Ground-state bootstrap of two coupled Kerr oscillators

Bosonic modes a and b have, with no cut-off on the number of quanta,
  H = a†²a² + b†²b² + a†b†ab + (a†²b + b†a²).
Bound its lowest eigenvalue E₀ on both sides.

Bounds, including derived ones, are rounded outwards (lower ones down, upper ones up). Widths and growth factors come from the printed numbers, and keep two significant digits.

H conserves a†a + 2b†b. Means are taken in a ground state, averaged over all phase rotations that fix H and complex conjugation, so they are real. The equations of motion are
  [a, H] = 2a†a² + b†ab + 2a†b
  [b, H] = a†ab + 2b†b² + a²
Stationarity, ⟨[O, H]⟩ = 0, gives
  O = b†a²: 3⟨a†b†a³⟩ − ⟨a†²a²⟩ + 4⟨a†b†ab⟩ + 2⟨b†a²⟩ + 2⟨b†b⟩ = 0
No operator lowers the ground energy, so ⟨O†[H, O]⟩ ≥ 0:
  O = a: −2⟨a†²a²⟩ − ⟨a†b†ab⟩ − 2⟨b†a²⟩ ≥ 0
  O = a†: 2⟨a†²a²⟩ + ⟨a†b†ab⟩ + 2⟨b†a²⟩ + 4⟨a†a⟩ + ⟨b†b⟩ ≥ 0
  O = b: −⟨a†b†ab⟩ − 2⟨b†²b²⟩ − ⟨b†a²⟩ ≥ 0
  O = b†: ⟨a†b†ab⟩ + 2⟨b†²b²⟩ + ⟨b†a²⟩ + ⟨a†a⟩ + 4⟨b†b⟩ ≥ 0
  O = a†a: −4⟨b†a²⟩ ≥ 0
  O = a†b: ⟨a†²b†a²b⟩ − ⟨a†b†²ab²⟩ − ⟨a†b†a³⟩ + 2⟨b†²a²b⟩ + 2⟨a†b†ab⟩ − ⟨b†²b²⟩ − ⟨b†a²⟩ ≥ 0

For a short certificate, H equals −0.75 + 0.277(b†²)(b²) + Σ v†Gv, where the positive pivots of G's Gaussian elimination show that it is a sum of squares:
  v = (b†b, a†a, 1), G = [0.723, 0.3555, −0.7295; 0.3555, 0.177, −0.3595; −0.7295, −0.3595, 0.75], pivots ≈ 0.72, 0.0022, 0.014
    v†Gv = 0.177a†²a² + 0.711a†b†ab + 0.723b†²b² − 0.542a†a − 0.736b†b + 0.75
  v = (a†b, a), G = [0.289, 0.395; 0.395, 0.542], pivots ≈ 0.29, 0.0021
    v†Gv = 0.289a†b†ab + 0.395(a†²b + b†a²) + 0.542a†a + 0.289b†b
  v = (a², b), G = [0.823, 0.605; 0.605, 0.447], pivots ≈ 0.82, 0.0023
    v†Gv = 0.823a†²a² + 0.605(a†²b + b†a²) + 0.447b†b
So E₀ ≥ −0.75.

By themselves, squares O†O with O above degree 2 add nothing, since their leading terms can't cancel. They count in the rows that impose both ⟨O†O⟩ ≥ 0 and ⟨O†[H, O]⟩ ≥ 0. The table has the least and greatest ⟨H⟩ that the constraints allow, for all O up to a degree, from exactly checked semidefinite duals. The width between them is relative to 0.651, the best upper bound's gain over the best coherent state, whose energy is about −0.081.

constraints | free moments | lower | upper | width | seconds
squares only | 6 | −0.732146 | none | — | 0.06
both, degree 2 | 11 | −0.732146 | −0.016 | 1.1 | 0.1
both, degree 3 | 19 | −0.732050808 | −0.301 | 0.66 | 0.3
both, degree 4 | 28 | −0.732050808 | −0.732050807 | 1.5×10⁻⁹ | 0.6

A trial state with 30 oscillator states a mode gives E₀ ≤ −0.732050807. With constraints left out at degree 3, and a looser tolerance that alone can cost up to 7×10⁻⁹, each bound's distance from the opposite end of the best interval, [−0.732050808, −0.732050807], grows by the factor in brackets:

restriction | lower | upper
O above degree 2 only annihilates | −0.732146 (×95000) | −0.068 (×1.5)
O above degree 2 has at most one creation operator | −0.732050809 (×2.0) | −0.086 (×1.5)
no O above degree 2 mixes modes | −0.732143 (×92000) | −0.045 (×1.6)
⟨O†[H, O]⟩ ≥ 0 only to degree 2, stationarity kept | −0.732050810 (×3.0) | −0.086 (×1.5)
⟨O†O⟩ only to degree 2 | −0.732146 (×95000) | −0.113 (×1.4)

With ⟨H⟩ at most the trial state's energy, the constraints bound other means, beside uncertified values.

mean of | certified at degree 3 | an optimum with squares only
a†a | [0.42264, 0.42265] | 0.43
b†b | [0.78867, 0.78868] | 0.80
a†²a² | [0.42264, 0.42266] | 0.43
a†b†ab | [−0.00001, 0.00001] | 0.0073

The best coherent state, rounded to a = −0.6 and b = −0.5, gives E₀ ≤ −0.077. On the Fock states |0, 1⟩, |2, 0⟩,
  H = [0, √2; √2, 2],
and the vector (1, −0.52) gives E₀ ≤ −0.73203. The ratio ⟨a†²a²⟩/⟨a†a⟩² is in [2.3659, 2.3662], so the quanta are bunched. The covariance of a†a and b†b is negative, in [−0.33335, −0.33331].